Five pairs in 10 random-matrix levels, with constant pairing

A grain has 10 twofold levels at ε₁, …, ε₁₀ = 0, 1.6, 2.5, 3.3, 3.7, 4.1, 5.1, 6.3, 7.9, 9. With b_i† creating a pair in level i and n_i = b_i†b_i = 0 or 1, H = Σ 2ε_i n_i − Σ G_ij b_i†b_j, where G_ij = 0.5 for all i and j. Bound the lowest energy E of 10 electrons that are all paired (252 states).

Bounds are rounded outwards (lower ones down, upper ones up). Gaps come from the printed numbers.

The best single filling of five levels gives E ≤ 22.2 − 2.5 = 19.7. Second-order perturbation theory lowers that by 0.5²/0.8 + 0.5²/1.6 + 0.5²/2.8 + 0.5²/3.2 + … (25 terms) ≈ 1.275, to 18.425, which the bounds below show to be over E. ⟨H⟩ is linear in the positive matrix P_ij = ⟨b_i†b_j⟩ of trace 5, and a single pair's energies are ≥ −1.04, 2.29, 4.37, 6.02, …, so E ≥ 5·(−1.04) = −5.20. Yang's cap of 5·6/10 = 3 on P's eigenvalues gives E ≥ 3·(−1.04) + 2·2.29 ≥ 1.46.

Projected BCS gives E ≤ 17.076 and diagonalization gives E ≤ 17.036, a gain of 2.664 on the single filling, and gaps are shares of that. Minimizing ⟨H⟩ under more and more conditions that every state obeys (⪰ 0 marks a Gram matrix) gives lower bounds:
(1) P ⪰ 0, ⟨n_i⟩ ≤ 1 and Σ⟨n_i⟩ = 5 (55 moments, 30 ms): E ≥ 4.374, gap 475%. This optimum has |P(1,2)| = 1.00, above √((1 − ⟨n₁⟩)(1 − ⟨n₂⟩)) = √((1 − 1.00)(1 − 1.00)), which (2) forbids.
(2) Holes, ⟨b_i b_j†⟩ ⪰ 0 (55 moments, 30 ms): E ≥ 15.020, gap 76%.
(3) Positive density matrices for all 45 sets of two levels (100 moments, 0.1 s): E ≥ 15.020, no gain to these digits.
(4) ⟨n_i n_j⟩ ⪰ 0 and Σ_j ⟨n_i n_j⟩ = 5⟨n_i⟩ (100 moments, 0.1 s): E ≥ 16.930, gap 4.0%.
(5) The 20 matrices ⟨m b_i†b_j + (1 − m) b_j b_i†⟩ ⪰ 0, with m = n_k or 1 − n_k and i, j ≠ k (100 moments, 0.2 s): E ≥ 16.930, no gain to these digits.
(6) Both halves of (5) separately, with Σ_(k≠i,j) ⟨n_k b_i†b_j⟩ = 4 P_ij for i ≠ j (460 moments, 0.4 s): E ≥ 16.942, gap 3.5%.
At (5), dropping (2) gives 16.902, (3) gives 15.329 and (4) gives 16.367.

Some of the moments at some of these optima (uncertified), beside the trial states':
optimum | (1) | (2) | (4) | (6) | projected BCS | diagonalization
⟨n₁⟩ | 1.00 | 0.92 | 0.96 | 0.96 | 0.96 | 0.96
⟨n₂⟩ | 1.00 | 0.82 | 0.92 | 0.92 | 0.92 | 0.92
⟨n₃⟩ | 1.00 | 0.66 | 0.87 | 0.87 | 0.86 | 0.87
⟨n₄⟩ | 0.74 | 0.50 | 0.76 | 0.76 | 0.75 | 0.76
⟨n₅⟩ | 0.50 | 0.50 | 0.65 | 0.65 | 0.65 | 0.65
⟨n₆⟩ | 0.36 | 0.50 | 0.46 | 0.46 | 0.47 | 0.47
⟨n₇⟩ | 0.19 | 0.50 | 0.20 | 0.20 | 0.21 | 0.20
⟨n₈⟩ | 0.11 | 0.39 | 0.10 | 0.10 | 0.10 | 0.09
⟨n₉⟩ | 0.06 | 0.14 | 0.05 | 0.05 | 0.04 | 0.04
⟨n₁₀⟩ | 0.04 | 0.08 | 0.03 | 0.03 | 0.03 | 0.03
P(5,1) | 0.71 | 0.20 | 0.10 | 0.10 | 0.10 | 0.10
P(5,4) | 0.61 | 0.50 | 0.22 | 0.22 | 0.25 | 0.24
P(5,6) | 0.42 | 0.50 | 0.38 | 0.37 | 0.31 | 0.33
P(5,7) | 0.31 | 0.50 | 0.25 | 0.25 | 0.25 | 0.25
P(5,10) | 0.15 | 0.20 | 0.09 | 0.10 | 0.10 | 0.10
P's top eigenvalue | 5.00 | 3.34 | 1.89 | 1.89 | 1.88 | 1.87

So E is 16.942 to 17.036, with the lower bound from step (6), whose own certificate isn't printed. Other sectors are bounded by separate runs of step (6) and of the trial states. With levels 5 and 6 blocked by single electrons (energy 3.7 + 4.1) and four pairs in the rest, the total is 19.891 to 19.907. Breaking that pair changes the energy by 2.855 to 2.965, against 0.4 without interaction. With levels 4 and 6 blocked by single electrons (energy 3.3 + 4.1) and four pairs in the rest, the total is 20.223 to 20.242. Breaking that pair changes the energy by 3.187 to 3.300, against 0.8 without interaction.